Two-electron density-matrix bounds for nitric acid (HNO₃) with its H–O1–N–O2 dihedral at 100°, (6e, 6o)

The model geometry is planar Cs, with these bond lengths in Å: N–O1 1.38; N–O2 1.19; N–O3 1.20; O1–H 0.97. Angles: O2–N–O1 114°, O3–N–O1 116°, H–O1–N 104°. Dihedral: O2–N–O1–H 180°. From there the two halves turn rigidly about N–O1, until the dihedral H–O1–N–O2 is 100°. H is the Coulomb Hamiltonian of 6 electrons in the 6 natural orbitals of a singlet CASSCF/cc-pVDZ solution, with 13 inner orbitals kept full. This finite model is defined by its integrals in double precision, and its lower bounds say nothing about the continuum.

Orbitals (main atomic weights):
1: σ(O1–H); O1 2p 66%, H 1s 27%
2: σ(N–O1); O1 2p 55%, N 2p 28%
3: nonbonding; O2 2p 51%, O3 2p 48%
4: π*(N–O2, N–O3); N 2p 40%, O2 2p 28%
5: σ*(N–O1); O1 2p 36%, N 2p 29%, N 2s 17%
6: σ*(O1–H); H 1s 60%, O1 2p 22%, non-valence 11%

The determinant Φ with occupations |222000⟩ lies at −279.4512 hartree. E is H's lowest singlet eigenvalue, in millihartree (mEh) from there, and −E will be called the correlation energy. How closely does each positivity condition bound E, and what does it forbid?

Energy bounds are rounded outwards (lower ones down, upper ones up). The gaps and percentages that follow come from the printed numbers, and are rounded down where marked ≥.

⟨H⟩ is linear in the one- and two-electron density matrices (the moments), so its minimum under conditions that every state obeys is a lower bound, here certified in interval arithmetic. The minimizing moments are called the optimum. With annihilators a, occupations n = a†a and their total N, ⟨B†B⟩ ≥ 0 for any linear combination B of monomials aa (D), a†a† (Q) or a†a (G). For aaa (T1) or a†aa (T2), the three-electron terms cancel in ⟨B†B + BB†⟩ ≥ 0. The moments are spin-invariant, and obey the sum rules ⟨X(N − 6)⟩ = ⟨XS_z⟩ = 0 for X = 1 or a†a. So the 6 electrons form 6 singlet and 9 triplet pairs, as do the 6 holes. The 372 distinct moments fill blocks of these sizes.
operators | size
D, Q, spin 0 | 21
D, Q, spin 1 | 15
G, spin 0 | 36
G, spin 1 | 36
T1, spin 1/2 | 70
T1, spin 3/2 | 20
T2, spin 1/2 | 216
T2, spin 3/2 | 90

H couples Φ by V = 183 mEh to a function with occupations |220200⟩ that lies Δ = 692 above it, so those two alone reach about Δ/2 − √(V² + Δ²/4) = −45. Full CI (175 singlet functions) gives a state Ψ with the leading weights |222000⟩ 0.916, |220200⟩ 0.056, |202020⟩ 0.013, |022002⟩ 0.0077, |112011⟩ 0.0034, |200220⟩ 0.00077 and occupations 1.978, 1.967, 1.884, 0.117, 0.033, 0.021. Ψ proves E ≤ −104.2961 and is numerically exact, so a lower bound's gap to that is its own slack. Among cheaper upper bounds, CISD (55 functions) gives −99.2, CISDT (120 functions) gives −99.4 and CISDTQ (165 functions) gives −104.238.

In the ladder, Pauli caps each spin orbital at one electron. An eigenvalue is the least value of a condition's mean square over B with coefficients of norm 1, and the last column has those below −10⁻⁵ of the next two conditions, at each optimum.
conditions | E ≥ | gap | gap over −E | seconds | eigenvalues
D | −1986 | 1881.7039 | 1804% | 0.04 | Q −2.0, G −6.0
D+Pauli | −1618 | 1513.7039 | 1451% | 0.03 | Q −1.0, G −2.8
DQ | −239.1 | 134.8039 | 129% | 0.05 | G −0.37, T1 −0.15
DG | −109.14 | 4.8439 | 4.6% | 0.08 | Q −0.025, T1 −0.026
DQG | −107.66 | 3.3639 | 3.2% | 0.1 | T1 −0.0038, T2 −0.0086
DQG+T1 | −105.112 | 0.8159 | 0.78% | 0.2 | T2 −0.0031
DQG+T2 | −104.4013 | 0.1052 | 0.10% | 1.1 | T1 −0.00001
DQG+T1+T2 | −104.3982 | 0.1021 | 0.098% | 1.2 | –

D alone lets orbital 3 [nonbonding] hold 2.99 electrons, and Pauli closes 20% of the D gap.

The D+Pauli optimum violates Q, for example on orbital 3 [nonbonding]. For B = a†₃↑a†₃↓, B†B = (1−n₃↑)(1−n₃↓) = 1 − n₃↑ − n₃↓ + n₃↑n₃↓ has the mean 0.058 in Ψ, but −0.998 in that optimum. In all, Q closes 91% of the D+Pauli gap. Imposing this inequality alone gives E ≥ −1395, or 16% of the gain from Q.

The DQ optimum violates G, for example on orbitals 4 [π*(N–O2, N–O3)] and 6 [σ*(O1–H)]. For B = a†₄↑a₆↓, B†B = (1−n₄↑)n₆↓ = n₆↓ − n₄↑n₆↓ has the mean 0.010 in Ψ, but −0.037 in that optimum. In all, G closes 98% of the DQ gap. Imposing this inequality alone gives E ≥ −238.5, or 0.5% of the gain from G. All of G on these 2 orbitals gives E ≥ −238.4, or 0.5% of that gain.

The DG optimum violates Q, for example on orbitals 2 [σ(N–O1)], 3 [nonbonding] and 4 [π*(N–O2, N–O3)]. Take B₁ = a†₄↑a†₄↓, B₂ = a†₃↑a†₃↓ and B₃ = a†₂↑a†₂↓.
rounded mean of | Ψ | DG
B₁†B₁ = (1−n₄↑)(1−n₄↓) = 1 − n₄↑ − n₄↓ + n₄↑n₄↓ | 0.941 | 0.940
B₂†B₂ = (1−n₃↑)(1−n₃↓) = 1 − n₃↑ − n₃↓ + n₃↑n₃↓ | 0.058 | 0.057
B₃†B₃ = (1−n₂↑)(1−n₂↓) = 1 − n₂↑ − n₂↓ + n₂↑n₂↓ | 0.014 | 0.014
B₁†B₂ = a₄↓a₄↑a†₃↑a†₃↓ = a†₃↑a†₃↓a₄↓a₄↑ | −0.233 | −0.235
B₁†B₃ = a₄↓a₄↑a†₂↑a†₂↓ = a†₂↑a†₂↓a₄↓a₄↑ | −0.006 | −0.033
B₂†B₃ = a₃↓a₃↑a†₂↑a†₂↓ = a†₂↑a†₂↓a₃↓a₃↑ | 0.001 | 0.026
For B = B₁ + 4B₂ − 3B₃, the last column gives ⟨B†B⟩ = 0.940 + 16×0.057 + 9×0.014 − 8×0.235 + 6×0.033 − 24×0.026 = −0.328, against 0.143 in Ψ. In all, Q closes 31% of the DG gap. Imposing this 3×3 block alone gives E ≥ −109.01, or 8.8% of the gain from Q. All of Q on these 3 orbitals gives E ≥ −108.98, or 11% of that gain.

The DQG optimum violates T1, for example on orbitals 3 [nonbonding], 4 [π*(N–O2, N–O3)] and 6 [σ*(O1–H)]. Take B₁ = a₆↑a₄↓a₄↑ and B₂ = a₆↑a₃↓a₃↑ (braces are anticommutators).
rounded mean of | Ψ | DQG
{B₁†, B₁} = n₄↑n₄↓n₆↑ + (1−n₄↑)(1−n₄↓)(1−n₆↑) = 1 − n₄↑ − n₄↓ − n₆↑ + n₄↑n₄↓ + n₄↑n₆↑ + n₄↓n₆↑ | 0.9318 | 0.9431
{B₂†, B₂} = n₃↑n₃↓n₆↑ + (1−n₃↑)(1−n₃↓)(1−n₆↑) | 0.0674 | 0.0561
{B₁†, B₂} = [n₆↑ + (1−n₆↑)]a†₄↑a†₄↓a₃↓a₃↑ = a†₄↑a†₄↓a₃↓a₃↑ | −0.2334 | −0.2341
In the last column the cross term's size exceeds the Cauchy–Schwarz limit √(0.9431×0.0561) = 0.2300. For B = B₁ + 4B₂, ⟨B†B + BB†⟩ = 0.9431 + 16×0.0561 − 8×0.2341 = −0.0321, against 0.1430 in Ψ. In all, T1 closes 76% of the DQG gap. Imposing this 2×2 block alone gains next to nothing. All of T1 on these 3 orbitals gains next to nothing.

The DQG optimum violates T2, for example on orbitals 3 [nonbonding], 4 [π*(N–O2, N–O3)] and 6 [σ*(O1–H)]. Take B₁ = a†₃↓a₆↑a₄↓ and B₂ = a†₄↑a₆↑a₃↑.
rounded mean of | Ψ | DQG
{B₁†, B₁} = (1−n₃↓)n₄↓n₆↑ + n₃↓(1−n₄↓)(1−n₆↑) = n₃↓ − n₃↓n₄↓ − n₃↓n₆↑ + n₄↓n₆↑ | 0.9322 | 0.9431
{B₂†, B₂} = n₃↑(1−n₄↑)n₆↑ + (1−n₃↑)n₄↑(1−n₆↑) | 0.0673 | 0.0562
{B₁†, B₂} = [n₆↑ + (1−n₆↑)]a†₄↑a†₄↓a₃↓a₃↑ = a†₄↑a†₄↓a₃↓a₃↑ | −0.2334 | −0.2341
In the last column the cross term's size exceeds the Cauchy–Schwarz limit √(0.9431×0.0562) = 0.2302. For B = B₁ + 4B₂, ⟨B†B + BB†⟩ = 0.9431 + 16×0.0562 − 8×0.2341 = −0.0305, against 0.1418 in Ψ. In all, T2 closes 97% of the DQG gap. Imposing this 2×2 block alone gains next to nothing. All of T2 on these 3 orbitals gives E ≥ −107.60, or 1.8% of the gain from T2.

The DQG+T1 optimum violates T2, for example on orbitals 1 [σ(O1–H)], 3 [nonbonding] and 4 [π*(N–O2, N–O3)]. Take B₁ = a†₃↓a₄↓a₄↑, B₂ = n₁↑a₃↑, B₃ = n₃↓a₃↑ and B₄ = n₄↑a₃↑, with {B₁†, B₂} = 0.
rounded mean of | Ψ | DQG+T1
{B₁†, B₁} = (1−n₃↓)n₄↑n₄↓ + n₃↓(1−n₄↑)(1−n₄↓) = n₃↓ − n₃↓n₄↑ − n₃↓n₄↓ + n₄↑n₄↓ | 0.9990 | 0.9990
{B₂†, B₂} = n₁↑n₃↑ + n₁↑(1−n₃↑) | 0.9889 | 0.9886
{B₃†, B₃} = n₃↑n₃↓ + (1−n₃↑)n₃↓ | 0.9420 | 0.9416
{B₄†, B₄} = n₃↑n₄↑ + (1−n₃↑)n₄↑ | 0.0584 | 0.0588
{B₁†, B₃} = a†₄↑a†₄↓a₃↓a†₃↓a₃↓a₃↑ = a†₄↑a†₄↓a₃↓a₃↑ | −0.2334 | −0.2341
{B₁†, B₄} = a†₄↑a₄↑a₃↑a†₄↑a†₄↓a₃↓ = −a†₄↑a†₄↓a₃↓a₃↑ | 0.2334 | 0.2341
{B₂†, B₃} = n₁↑n₃↑n₃↓ + n₁↑(1−n₃↑)n₃↓ = n₁↑n₃↓ | 0.9316 | 0.9338
{B₂†, B₄} = n₁↑n₃↑n₄↑ + n₁↑(1−n₃↑)n₄↑ = n₁↑n₄↑ | 0.0574 | 0.0548
{B₃†, B₄} = n₃↑n₃↓n₄↑ + (1−n₃↑)n₃↓n₄↑ = n₃↓n₄↑ | 0.0005 | 0.0005
For B = 4B₁ − 5B₂ + 6B₃ − 11B₄, the last column gives ⟨B†B + BB†⟩ = 16×0.9990 + 25×0.9886 + 36×0.9416 + 121×0.0588 − 48×0.2341 − 88×0.2341 − 60×0.9338 + 110×0.0548 − 132×0.0005 = −0.1922, against 0.2945 in Ψ. In all, T2 closes 87% of the DQG+T1 gap. Imposing this 4×4 block alone gives E ≥ −105.096, or 2.2% of the gain from T2. All of T2 on these 3 orbitals gives E ≥ −105.082, or 4.2% of that gain.

The optima's moments, here and above, are uncertified. In this selection, n with no arrow counts both spins.
rounded mean of | Ψ | DQG+T1+T2 | DQG+T1 | DQG | DQ
n₁ | 1.978 | 1.978 | 1.977 | 1.976 | 1.795
n₂ | 1.967 | 1.967 | 1.966 | 1.965 | 1.868
n₃ | 1.884 | 1.884 | 1.883 | 1.883 | 1.754
n₄ | 0.117 | 0.117 | 0.118 | 0.118 | 0.240
n₅ | 0.033 | 0.033 | 0.034 | 0.035 | 0.130
n₆ | 0.021 | 0.022 | 0.022 | 0.024 | 0.213
a†₄↑a†₄↓a₃↓a₃↑ | −0.233 | −0.233 | −0.234 | −0.234 | −0.253
a†₅↑a†₅↓a₂↓a₂↑ | −0.116 | −0.116 | −0.117 | −0.120 | −0.267
a†₆↑a†₆↓a₁↓a₁↑ | −0.091 | −0.091 | −0.092 | −0.096 | −0.171

So −104.3982 ≤ E ≤ −104.2961. CISD provably holds at least 99.2/107.66 ≥ 92.1% of the correlation energy by DQG, and 99.2/104.3982 ≥ 95.0% by DQG+T1+T2.